Adding strictly correlated electrons to 7 sites of a diamond lattice

A finite lattice model has any number of electrons, at most one per site. With coordinates in units of 1/√3, the sites are A (0,1,0), B (2,3,0), C (3,0,1), D (1,2,1), E (3,4,1), F (2,1,2), G (3,2,3). The Coulomb pair energy 60/r is rounded to w = 60, 37, 31, 26, 24 at squared distances r² = 1, 8/3, 11/3, 16/3, 19/3. For 0 ≤ x ≤ 0.9 the mean occupations are ρ = A x, B 0.5, C 0.1 + x, D 0.8, E x, F 0.7, G 0.1 + x. A plan is a mixture of configurations (lists of occupied sites) with these means, and V(x) is the least mean repulsion of any plan.

The pair energies are
   B  C  D  E  F  G
A 37 31 60 24 37 24
B    31 60 60 37 31
C       37 26 60 37
D          37 60 37
E             31 37
F                60

Lower bounds. For a potential u on the sites, let c be the least of repulsion minus summed u over the 128 configurations. Averaging over a plan gives V(x) ≥ c + Σ u_i ρ_i(x), a line of slope u_A + u_C + u_E + u_G. Each u below is optimal at the stated x, and a configuration that attains c is in brackets.
1. At x = 0, u = (74, 96, 68, 119, 68, 96, 68) has c = 111 − 266 = −155 (ABF) and Σuρ = 224 + 278x, so V ≥ 69 + 278x.
2. At x = 0.9, u = (183, 219, 191, 254, 184, 248, 195) has c = 569 − 1226 = −657 (ABCDEG) and Σuρ = 524.9 + 753x, so V ≥ −132.1 + 753x.
3. Lines 1 and 2 cross at x ≈ 0.42, where u = (121, 128, 123, 180, 99, 175, 128) has c = 226 − 552 = −326 (ABFG) and Σuρ = 355.6 + 471x, so V ≥ 29.6 + 471x.
4. Lines 1 and 3 cross at x ≈ 0.20, where u = (115, 122, 122, 161, 93, 161, 115) has c = 233 − 520 = −287 (ABCF) and Σuρ = 326.2 + 445x, so V ≥ 39.2 + 445x.
5. Lines 2 and 3 cross at x ≈ 0.57, where u = (152, 182, 159, 211, 148, 212, 159) has c = 374 − 853 = −479 (ABCEF) and Σuρ = 440 + 618x, so V ≥ −39 + 618x.
6. Lines 1 and 4 cross at x ≈ 0.18, where u = (74, 97, 80, 120, 68, 109, 80) has c = 111 − 280 = −169 (ABF) and Σuρ = 236.8 + 302x, so V ≥ 67.8 + 302x.
7. Lines 3 and 4 cross at x ≈ 0.37, where u = (121, 128, 123, 168, 99, 163, 116) has c = 233 − 535 = −302 (ABCF) and Σuρ = 336.4 + 459x, so V ≥ 34.4 + 459x.
8. Lines 3 and 5 cross at x ≈ 0.47, where u = (151, 158, 153, 210, 124, 205, 153) has c = 226 − 667 = −441 (ABFG) and Σuρ = 421.1 + 581x, so V ≥ −19.9 + 581x.
9. Lines 2 and 5 cross at x ≈ 0.69, where u = (152, 188, 165, 217, 158, 222, 169) has c = 374 − 885 = −511 (ABCEF) and Σuρ = 456.4 + 644x, so V ≥ −54.6 + 644x.
10. Lines 4 and 7 cross at x ≈ 0.34, where u = (116, 123, 123, 163, 94, 163, 116) has c = 233 − 525 = −292 (ABCF) and Σuρ = 329.9 + 449x, so V ≥ 37.9 + 449x.
11. Lines 5 and 8 cross at x ≈ 0.52, where u = (151, 182, 153, 210, 148, 205, 153) has c = 374 − 839 = −465 (ABCEF) and Σuρ = 433.1 + 605x, so V ≥ −31.9 + 605x.
12. Lines 2 and 9 cross at x ≈ 0.71, where u = (177, 213, 185, 242, 178, 242, 189) has c = 385 − 1006 = −621 (ABCDG) and Σuρ = 506.9 + 729x, so V ≥ −114.1 + 729x.
13. Lines 5 and 11 cross at x ≈ 0.55, where u = (152, 182, 154, 211, 148, 207, 154) has c = 374 − 843 = −469 (ABCEF) and Σuρ = 435.5 + 608x, so V ≥ −33.5 + 608x.

Upper bounds. At both ends, and wherever the highest line changes, a plan attains it:
x = 0: 0.5 DF + 0.2 BF + 0.1 BCD + 0.1 BD + 0.1 BDG costs 0.5·60 + 0.2·37 + 0.1·128 + 0.1·60 + 0.1·128 = 69.
Lines 1 and 6, x = 1.2/24 = 0.05: 0.45 DF + 0.15 BCD + 0.15 BDG + 0.15 BF + 0.05 ABF + 0.05 DEF costs 0.45·60 + 0.15·128 + 0.15·128 + 0.15·37 + 0.05·111 + 0.05·128 = 82.9.
Lines 6 and 4, x = 28.6/143 = 0.2: 0.3 BDF + 0.3 CDG + 0.2 ABF + 0.2 DEF costs 0.3·157 + 0.3·111 + 0.2·111 + 0.2·128 = 128.2.
Lines 4 and 10, x = 1.3/4 = 0.325: 0.325 DEF + 0.175 BCDG + 0.125 ABFG + 0.125 ACDG + 0.125 BDF + 0.075 ABCF + 0.05 CDF costs 0.325·128 + 0.175·233 + 0.125·226 + 0.125·226 + 0.125·157 + 0.075·233 + 0.05·157 = 183.825.
Lines 10 and 7, x = 3.5/10 = 0.35: 0.25 DEF + 0.15 ABFG + 0.15 ACDG + 0.15 BCDG + 0.15 BDF + 0.1 CDEF + 0.05 ABCF costs 0.25·128 + 0.15·226 + 0.15·226 + 0.15·233 + 0.15·157 + 0.1·251 + 0.05·233 = 195.05.
Lines 7 and 3, x = 4.8/12 = 0.4: 0.2 ABFG + 0.2 BCDG + 0.2 CDEF + 0.1 ACDG + 0.1 ADEF + 0.1 BDF + 0.1 DEF costs 0.2·226 + 0.2·233 + 0.2·251 + 0.1·226 + 0.1·249 + 0.1·157 + 0.1·128 = 218.
Lines 3 and 8, x = 49.5/110 = 0.45: 0.25 BCDG + 0.25 CDEF + 0.2 ABFG + 0.2 ADEF + 0.05 ACDG + 0.05 BDFG costs 0.25·233 + 0.25·251 + 0.2·226 + 0.2·249 + 0.05·226 + 0.05·285 = 241.55.
Lines 8 and 11, x = 12/24 = 0.5: 0.2 ABFG + 0.2 ACDEG + 0.2 CDEF + 0.1 ADEF + 0.1 BCDF + 0.1 BCDG + 0.1 BDFG costs 0.2·226 + 0.2·350 + 0.2·251 + 0.1·249 + 0.1·285 + 0.1·233 + 0.1·285 = 270.6.
Lines 11 and 13, x = 1.6/3 = 8/15: 0.3 ACDEG + 1/6 ABFG + 1/6 BDFG + 1/6 CDEF + 2/15 BCDF + 1/30 ABCEF + 1/30 ADEF costs 0.3·350 + (1/6)·226 + (1/6)·285 + (1/6)·251 + (2/15)·285 + (1/30)·374 + (1/30)·249 = 8723/30.
Lines 13 and 5, x = 5.5/10 = 0.55: 0.3 ACDEG + 0.2 BDFG + 0.15 ABFG + 0.15 CDEF + 0.1 BCDF + 0.05 ABCEF + 0.05 ACDEF costs 0.3·350 + 0.2·285 + 0.15·226 + 0.15·251 + 0.1·285 + 0.05·374 + 0.05·403 = 300.9.
Lines 5 and 9, x = 15.6/26 = 0.6: 0.3 ACDEG + 0.3 BDFG + 0.1 ABCEF + 0.1 ABCFG + 0.1 ACDEF + 0.1 CDEF costs 0.3·350 + 0.3·285 + 0.1·374 + 0.1·385 + 0.1·403 + 0.1·251 = 331.8.
Lines 9 and 12, x = 59.5/85 = 0.7: 0.3 ACDEG + 0.3 BCDFG + 0.2 ABEFG + 0.2 ACDEF costs 0.3·350 + 0.3·450 + 0.2·378 + 0.2·403 = 396.2.
Lines 12 and 2, x = 18/24 = 0.75: 0.25 ACDEG + 0.2 ABCEFG + 0.2 BCDFG + 0.15 ADEFG + 0.1 ACDEF + 0.05 ABCDG + 0.05 BCDEF costs 0.25·350 + 0.2·563 + 0.2·450 + 0.15·407 + 0.1·403 + 0.05·385 + 0.05·439 = 432.65.
x = 0.9: 0.4 ACDEFG + 0.2 ABCDEG + 0.2 ABCEFG + 0.1 ACDEG + 0.1 BCDFG costs 0.4·598 + 0.2·569 + 0.2·563 + 0.1·350 + 0.1·450 = 545.6.
Mixing neighbouring plans attains it in between, so V is exact throughout. Its greatest sag below its end-to-end chord is 65.75, and relative to that the largest gap was 64% with 2 lines, 24% with 3 or 4, 4.7% with 5, 3.5% with 6 to 8, 1.4% with 9 to 11 and 0.058% with 12.

At a kink two potentials are optimal, so their difference stops a combination of counts n from fluctuating:
x | slope | in every optimal plan
0.05 | 278 → 302 | 13n(F) + 12n(CG) + n(BD) = 14, and also n(CFG) = 1
0.2 | 302 → 445 | 52n(F) + 42n(C) + 41n(AD) + 35n(G) + 25n(BE) = 118, and also n(AD) = 1
0.325 | 445 → 449 | 2n(DF) + n(ABCEG) = 5
0.35 | 449 → 459 | n(ABDE) = 2
0.4 | 459 → 471 | n(DFG) = 2
0.45 | 471 → 581 | 6n(ABCDF) + 5n(EG) = 23
0.5 | 581 → 605 | n(BE) = 1
8/15 | 605 → 608 | 2n(F) + n(ACDG) = 4
0.55 | 608 → 618 | n(CFG) = 2
0.6 | 618 → 644 | 5n(EFG) + 3n(BCD) = 16
0.7 | 644 → 729 | 5n(ABD) + 4n(CEFG) = 22
0.75 | 729 → 753 | 2n(D) + n(ABCEFG) = 6
For any bias b between 302 and 445, V(x) − bx is least at x = 0.2. Of the slope's overall rise of 475, the kinks where the total number is sharp carry 143 at x = 0.2 (three electrons), 110 at x = 0.45 (four electrons) and 85 at x = 0.7 (five electrons).